The curvature of the energy in N for the spin-1/2 XXZ model on a graph of five sites and seven bonds

The bonds ⟨ij⟩ are 1–2, 1–3, 2–3, 2–4, 2–5, 3–4, 3–5. H = Σ J [Δ SᵢᶻSⱼᶻ − SᵢˣSⱼˣ − SᵢʸSⱼʸ], in the sector whose total Sᶻ is N below its maximum. With E(N) the lowest eigenvalue, is G = E(N + 1) + E(N − 1) − 2E(N) positive?
  (a) N = 2; J = 4; Δ = 1
  (b) N = 2; J = 4; Δ = −2
  (c) N = 2; J = 4; Δ = 4

Bounds are rounded outwards (lower ones down, upper ones up). Percentages come from the rounded numbers as printed.

(a) Take N = 1. No off-diagonal element is positive, so by Perron–Frobenius some ground state is nonnegative and has every symmetry. Up to the site permutations (1 4 5), (1 4) and (2 3), the amplitudes (with their weights) are ψ₁ on ↓↑↑↑↑ (3), ψ₂ on ↑↓↑↑↑ (2). The weight w counts the configurations that share an amplitude. H is symmetric for the squared norm Σ wψ², and ⟨H⟩ = Σ wψ(Hψ)/Σ wψ². On the amplitudes, H acts as
  (Hψ)₁ = 3ψ₁ − 4ψ₂
  (Hψ)₂ = −6ψ₁ − 3ψ₂
For any positive ψ, the lowest level is a weighted average of the entry-by-entry ratios Hψ/ψ, as the overlap of ψ with that nonnegative ground state shows. So the least ratio is a lower bound (Barta), while ⟨H⟩ is an upper bound. ψ = (11, 24) gives Hψ = (−63, −138), with ratios of about −5.73, −5.75. The least gives E(1) ≥ −23/4 = −5.75, and ⟨H⟩ = (−2079 − 6624)/(363 + 1152) = −2901/505 ≤ −5.7445.

Take N = 2. The amplitudes (with their weights) are ψ₁ on ↓↓↑↑↑ (6), ψ₂ on ↓↑↑↓↑ (3), ψ₃ on ↑↓↓↑↑ (1). Now
  (Hψ)₁ = −3ψ₁ − 4ψ₂ − 2ψ₃
  (Hψ)₂ = −8ψ₁ − ψ₂
  (Hψ)₃ = −12ψ₁ − 5ψ₃
ψ = (6, 5, 13) gives Hψ = (−64, −53, −137), with ratios of about −10.67, −10.6, −10.54. The least gives E(2) ≥ −32/3 ≥ −10.6667, and ⟨H⟩ = (−2304 − 795 − 1781)/(216 + 75 + 169) = −244/23 ≤ −10.6086.

Take N = 3. The amplitudes (with their weights) are ψ₁ on ↓↓↓↑↑ (3), ψ₂ on ↓↓↑↓↑ (6), ψ₃ on ↓↑↑↓↓ (1). Now
  (Hψ)₁ = −ψ₁ − 8ψ₂
  (Hψ)₂ = −4ψ₁ − 3ψ₂ − 2ψ₃
  (Hψ)₃ = −12ψ₂ − 5ψ₃
ψ = (5, 6, 13) gives Hψ = (−53, −64, −137), with ratios of about −10.6, −10.67, −10.54. The least gives E(3) ≥ −32/3 ≥ −10.6667, and ⟨H⟩ = (−795 − 2304 − 1781)/(75 + 216 + 169) = −244/23 ≤ −10.6086.

Hence G ≥ −10.6667 − 5.75 − 2·(−10.6086) = 4.8005 and G ≤ −10.6086 − 5.7445 − 2·(−10.6667) = 4.9803, a range of 3.7% of the uncertified numerical value 4.864. So G > 0, and at any chemical potential μ strictly between −4.8586 and −0.0581, E − μN is lower at N = 2 than at 1 or 3.

(b) Take N = 1. Up to the site permutations (1 4 5), (1 4) and (2 3), the amplitudes (with their weights) are ψ₁ on ↓↑↑↑↑ (3), ψ₂ on ↑↓↑↑↑ (2). Now
  (Hψ)₁ = −6ψ₁ − 4ψ₂
  (Hψ)₂ = −6ψ₁
ψ = (16, 11) gives Hψ = (−140, −96), with ratios of about −8.75, −8.73. The least gives E(1) ≥ −35/4 = −8.75, and ⟨H⟩ = (−6720 − 2112)/(768 + 242) = −4416/505 ≤ −8.7445.

Take N = 2. The amplitudes (with their weights) are ψ₁ on ↓↓↑↑↑ (6), ψ₂ on ↓↑↑↓↑ (3), ψ₃ on ↑↓↓↑↑ (1). Now
  (Hψ)₁ = −4ψ₂ − 2ψ₃
  (Hψ)₂ = −8ψ₁ + 2ψ₂
  (Hψ)₃ = −12ψ₁ + 10ψ₃
ψ = (26, 27, 20) gives Hψ = (−148, −154, −112), with ratios of about −5.69, −5.70, −5.6. The least gives E(2) ≥ −154/27 ≥ −5.7038, and ⟨H⟩ = (−23088 − 12474 − 2240)/(4056 + 2187 + 400) ≤ −5.6905.

Take N = 3. The amplitudes (with their weights) are ψ₁ on ↓↓↓↑↑ (3), ψ₂ on ↓↓↑↓↑ (6), ψ₃ on ↓↑↑↓↓ (1). Now
  (Hψ)₁ = 2ψ₁ − 8ψ₂
  (Hψ)₂ = −4ψ₁ − 2ψ₃
  (Hψ)₃ = −12ψ₂ + 10ψ₃
ψ = (27, 26, 20) gives Hψ = (−154, −148, −112), with ratios of about −5.70, −5.69, −5.6. The least gives E(3) ≥ −154/27 ≥ −5.7038, and ⟨H⟩ = (−12474 − 23088 − 2240)/(2187 + 4056 + 400) ≤ −5.6905.

Hence G ≥ −5.7038 − 8.75 − 2·(−5.6905) = −3.0728 and G ≤ −5.6905 − 8.7445 − 2·(−5.7038) = −3.0274, a range of 1.5% of the numerical value −3.054. So G < 0, and N = 2 minimizes E − μN at no chemical potential μ.

(c) Take N = 1. Up to the site permutations (1 4 5), (1 4) and (2 3), the amplitudes (with their weights) are ψ₁ on ↓↑↑↑↑ (3), ψ₂ on ↑↓↑↑↑ (2). Now
  (Hψ)₁ = 12ψ₁ − 4ψ₂
  (Hψ)₂ = −6ψ₁ − 6ψ₂
ψ = (5, 24) gives Hψ = (−36, −174), with ratios −7.2, −7.25. The least gives E(1) ≥ −29/4 = −7.25, and ⟨H⟩ = (−540 − 8352)/(75 + 1152) = −2964/409 ≤ −7.2469.

Take N = 2. The amplitudes (with their weights) are ψ₁ on ↓↓↑↑↑ (6), ψ₂ on ↓↑↑↓↑ (3), ψ₃ on ↑↓↓↑↑ (1). Now
  (Hψ)₁ = −6ψ₁ − 4ψ₂ − 2ψ₃
  (Hψ)₂ = −8ψ₁ − 4ψ₂
  (Hψ)₃ = −12ψ₁ − 20ψ₃
ψ = (4, 2, 27) gives Hψ = (−86, −40, −588), with ratios of about −21.5, −20, −21.78. The least gives E(2) ≥ −196/9 ≥ −21.7778, and ⟨H⟩ = (−2064 − 240 − 15876)/(96 + 12 + 729) = −2020/93 ≤ −21.7204.

Take N = 3. The amplitudes (with their weights) are ψ₁ on ↓↓↓↑↑ (3), ψ₂ on ↓↓↑↓↑ (6), ψ₃ on ↓↑↑↓↓ (1). Now
  (Hψ)₁ = −4ψ₁ − 8ψ₂
  (Hψ)₂ = −4ψ₁ − 6ψ₂ − 2ψ₃
  (Hψ)₃ = −12ψ₂ − 20ψ₃
ψ = (2, 4, 27) gives Hψ = (−40, −86, −588), with ratios of about −20, −21.5, −21.78. The least gives E(3) ≥ −196/9 ≥ −21.7778, and ⟨H⟩ = (−240 − 2064 − 15876)/(12 + 96 + 729) = −2020/93 ≤ −21.7204.

Hence G ≥ −21.7778 − 7.25 − 2·(−21.7204) = 14.413 and G ≤ −21.7204 − 7.2469 − 2·(−21.7778) = 14.5883, a range of 1.2% of the numerical value 14.477. So G > 0, and at any chemical potential μ strictly between −14.4704 and −0.0574, E − μN is lower at N = 2 than at 1 or 3.